Weighted clusters for the spin-1/2 Heisenberg model in a field on the pendant-spin hyperoctagon lattice, J = (1, 1), h = 0.8

Spins 1/2 sit on the infinite hyperoctagon lattice with one extra site hanging from every site. Its 3D cell has eight sites (A1 to A4, B1 to B4), and A3(0,1,0) is A3 shifted by (0,1,0) cells. Each cell's ten bonds form two symmetry classes:
class 1, J₁ = 1: A1–A2, A1–A3(0,1,0), A1–A4(−1,0,−1), A2–A3, A2–A4(−1,0,0), A3–A4 (making a connected net)
class 2, J₂ = 1: A1–B1, A2–B3, A3–B2, A4–B4 (to the pendant sites, making dimers)
H = Σ J Sᵢ·Sⱼ − h Σ Sᶻᵢ counts each bond once, with h = 0.8 and ħ = 1. Bound the ground-state energy per site, e.

Bounds are rounded outwards (lower ones down, upper ones up), and the levels in the term-by-term sum down. Unless stated otherwise, gaps and percentages come from the printed numbers.

Let c₁, c₂ be the means of ⟨S·S⟩ over each class and m(A), m(B) those of ⟨Sᶻ⟩ over each letter's sites. Then e = 0.75 c₁ + 0.5 c₂ − 0.4 m(A) − 0.4 m(B). Let each bond take the field 0.2 |J| from an A site and 0.8 |J| from a B site. One bond splits by its total Sᶻ, with levels −0.75, 0.25, 0.05, 0.45 in class 1; −0.25 ± √0.34, −0.25, 0.75 in class 2. Term by term, e ≥ −(3/4) × 0.75 − (1/2) × 0.8331 > −0.9791.

Any state bounds e from above. These repeat a unit along the given cell vectors, perhaps with commuting or disjoint gates on top, so that interval arithmetic can evaluate them on the infinite lattice.
optimized unit | repeated by | e ≤
16 unentangled spins | (1,1,0) (1,0,1) (0,1,1) | −0.4288
16 spins with 20 commuting gates exp(−iθSᶻSᶻ), one a bond, in local axes | (1,1,0) (1,0,1) (0,1,1) | −0.5145
one 16-site cluster | (1,1,0) (1,0,1) (0,1,1) | −0.5012
one 16-site cluster joined by two 4-site gates | (1,1,0) (1,0,1) (0,1,1) | −0.5240

For Anderson's cluster bound, spread one cell's total couplings, 6 for c₁, 4 for c₂, −3.2 for m(A) and −3.2 for m(B), over the matching terms in a cluster, to make an operator W. Averaged over its symmetry copies, ⟨W⟩ = 8e in the ground state, so e ≥ λ/8 for its lowest eigenvalue λ. The weights can be tuned, and other terms added with weights that cancel over equivalent places, since neither changes that average. These are six of 32 clusters tried with tuned weights, each the best trade-off of bound and simplicity in its size range, except IV, picked as a weaker contrast:
I, A1 with its four neighbours: A1, B1, A2, A3(0,1,0), A4(−1,0,−1)
II, A1 with its four neighbours and two further sites: A1, A2, B1, A3(0,1,0), A4(−1,0,−1), B2(0,1,0), B4(−1,0,−1)
III, a class-1 bond with its six neighbours: A1, A2, B1, B3, A3, A3(0,1,0), A4(−1,0,0), A4(−1,0,−1)
IV, A1 with its four neighbours and three further sites: A1, B1, A2, A3(0,1,0), A4(−1,0,−1), B3, B2(0,1,0), B4(−1,0,−1)
V, A1 with its four neighbours and seven further sites: A1, A2, B1, A3(0,1,0), A4(−1,0,−1), B3, B2(0,1,0), B4(−1,0,−1), A2(0,1,0), A2(0,0,−1), A4(0,1,0), A3(−1,0,−1)
VI, A1 with its four neighbours and nine further sites: A1, B1, A2, A3(0,1,0), A4(−1,0,−1), B3, B2(0,1,0), B4(−1,0,−1), A3, A2(0,1,0), A2(0,0,−1), A4(−1,0,0), A4(0,1,0), A3(−1,0,−1)

The table has certified lower bounds on e, with the number of free weights in brackets. The gap is from a row's best bound to the best trial state's energy, relative to that energy's magnitude, 0.5240.
cluster | sites | bonds by class | equal weights | tuned weights | added pair terms | added three-site terms | gap | seconds
I | 5 | 3+1 | −0.7608 | −0.5788 (1) | none free | none free | 10% | 0.2
II | 7 | 3+3 | −0.6112 | −0.5727 (5) | −0.5623 (17) | −0.5565 (51) | 6.2% | 0.6
III | 8 | 5+2 | −0.7008 | −0.5685 (2) | −0.5619 (8) | −0.5606 (21) | 7.0% | 1
IV | 8 | 3+4 | −0.5901 | −0.5706 (3) | −0.5598 (7) | −0.5563 (15) | 6.2% | 0.7
V | 12 | 7+4 | −0.6574 | −0.5547 (11) | −0.5422 (59) | not run | 3.5% | 3
VI | 14 | 9+4 | −0.6700 | −0.5488 (5) | −0.5406 (19) | not run | 3.2% | 15
On VI, tuned weights close 83% of the gap from −0.6700 and added pair terms 5.6%.

Number the sites of VI from 1 to 14. Each row's terms share its weight evenly.
for | terms | equal weight | mean in a ground state of that W | tuned weight
c₁ | 1–3, 1–4, 1–5 | 2 | −0.140 | 3.9
c₁ | 3–9, 3–12, 4–10, 4–13, 5–11, 5–14 | 4 | −0.392 | 2.1
c₂ | 1–2 | 1 | −0.662 | 1.7
c₂ | 3–6, 4–7, 5–8 | 3 | −0.436 | 2.3
m(A) | 1 | −0.32 | 0.058 | −1.3
m(A) | 3, 4, 5 | −0.96 | −0.275 | −1.8
m(A) | 9, 10, 11, 12, 13, 14 | −1.92 | 0.426 | −0.1
m(B) | 2 | −0.8 | −0.017 | −1.4
m(B) | 6, 7, 8 | −2.4 | 0.410 | −1.8
Equal weights let m(A) be −0.275 on site 3 but 0.426 on the equivalent site 9. Tuning gives these two terms the weights −0.60 and −0.017, and both means become 0.032 in a mixture of the tuned W's lowest states. For total Sᶻ = −1, 0, 1, 2, 3, W's lowest levels are −4.2505, −4.3679, −4.3911, −4.3905, −4.3691, and no other sector goes below the least of them. With these rounded weights, interval Cholesky factorization proves W ≥ −4.3911, so e ≥ −0.5489. The table's −0.5488 comes from a separate certificate, with the weights tuned to seven decimals.

That optimum still tells apart operators that the lattice makes equivalent. Added terms equalize the sets (a), (b) and (c) in turn, each the best of up to four tried, using six of the 14 further free weights.
set | added terms | mean just before its turn | weight
(a) | SˣSˣ + SʸSʸ on 1–9, 1–10, 1–11, 1–12, 1–13, 1–14 | 0.174 | −0.72
(a) | SˣSˣ + SʸSʸ on 3–4, 3–5, 4–5 | 0.161 | 0.11
(a) | SˣSˣ + SʸSʸ on 9–12, 10–13, 11–14 | 0.258 | 0.61
(b) | Sᶻ₁Sᶻ₉, Sᶻ₁Sᶻ₁₀, Sᶻ₁Sᶻ₁₁, Sᶻ₁Sᶻ₁₂, Sᶻ₁Sᶻ₁₃, Sᶻ₁Sᶻ₁₄ | 0.017 | −1.07
(b) | Sᶻ₃Sᶻ₄, Sᶻ₃Sᶻ₅, Sᶻ₄Sᶻ₅ | 0.019 | 0.67
(b) | Sᶻ₉Sᶻ₁₂, Sᶻ₁₀Sᶻ₁₃, Sᶻ₁₁Sᶻ₁₄ | 0.083 | 0.4
(c) | SˣSˣ + SʸSʸ on 1–6, 1–7, 1–8 | 0.130 | −0.86
(c) | SˣSˣ + SʸSʸ on 2–3, 2–4, 2–5 | 0.139 | 0.14
(c) | SˣSˣ + SʸSʸ on 6–9, 6–12, 7–10, 7–13, 8–11, 8–14 | 0.158 | 0.72
The nine earlier weights are now 3.86, 2.14, 1.9, 2.1, −1.4, −1.69, −0.11, −1.53, −1.67. With this rounding, W ≥ −4.3291, so e ≥ −0.5412, a gain of 0.0077. With unrounded weights, the three steps bring 53%, 30% and 17% of the gain. The table's −0.5406 comes from a separate certificate, with all 19 free weights tuned to seven decimals.

The best lower bound is the table's entry for VI with added pair terms, whose certificate isn't printed. So −0.5406 ≤ e ≤ −0.5240, which is 0.0952 to 0.1118 below the unentangled state's −0.4288. Diagonalizing 16 sites with periods (1,1,0) (1,0,1) (0,1,1) gives an uncertified −0.5409, which the lower bound rules out for the infinite lattice.
uncertified mean | optimum of cluster VI | best trial state | difference × coefficient in e
c₁ | −0.3356 | −0.3175 | 0.0136
c₂ | −0.2529 | −0.2522 | 0.0004
m(A) | 0.0282 | 0.0312 | −0.0012
m(B) | 0.3778 | 0.3683 | 0.0038
The last column adds up to 0.0166, which is cluster VI's gap.

Retuning cluster V, without added terms, at other values of h gives these bounds, beside its uncertified means:
h | e ≥ | c₁ | c₂ | m(A) | m(B)
0.2 | −0.4784 | −0.28 | −0.52 | 0.001 | 0.07
0.4 | −0.4914 | −0.31 | −0.44 | 0.01 | 0.19
0.6 | −0.5173 | −0.34 | −0.34 | 0.01 | 0.31
1 | −0.5993 | −0.36 | −0.19 | 0.05 | 0.42
1.2 | −0.6482 | −0.36 | −0.14 | 0.07 | 0.44
1.6 | −0.7571 | −0.35 | −0.07 | 0.11 | 0.47
Used as a trial state at another h, the original ground state has energy e + (−0.5 m(A) − 0.5 m(B))(h − 0.8), which can't be below that row's bound. Since e ≤ −0.5240, h = 1.6 gives 0.5 m(A) + 0.5 m(B) ≤ (−0.7571 + 0.5240)/(−0.8) ≤ 0.292 and h = 0.4 gives 0.5 m(A) + 0.5 m(B) ≥ (−0.4914 + 0.5240)/0.4 ≥ 0.081.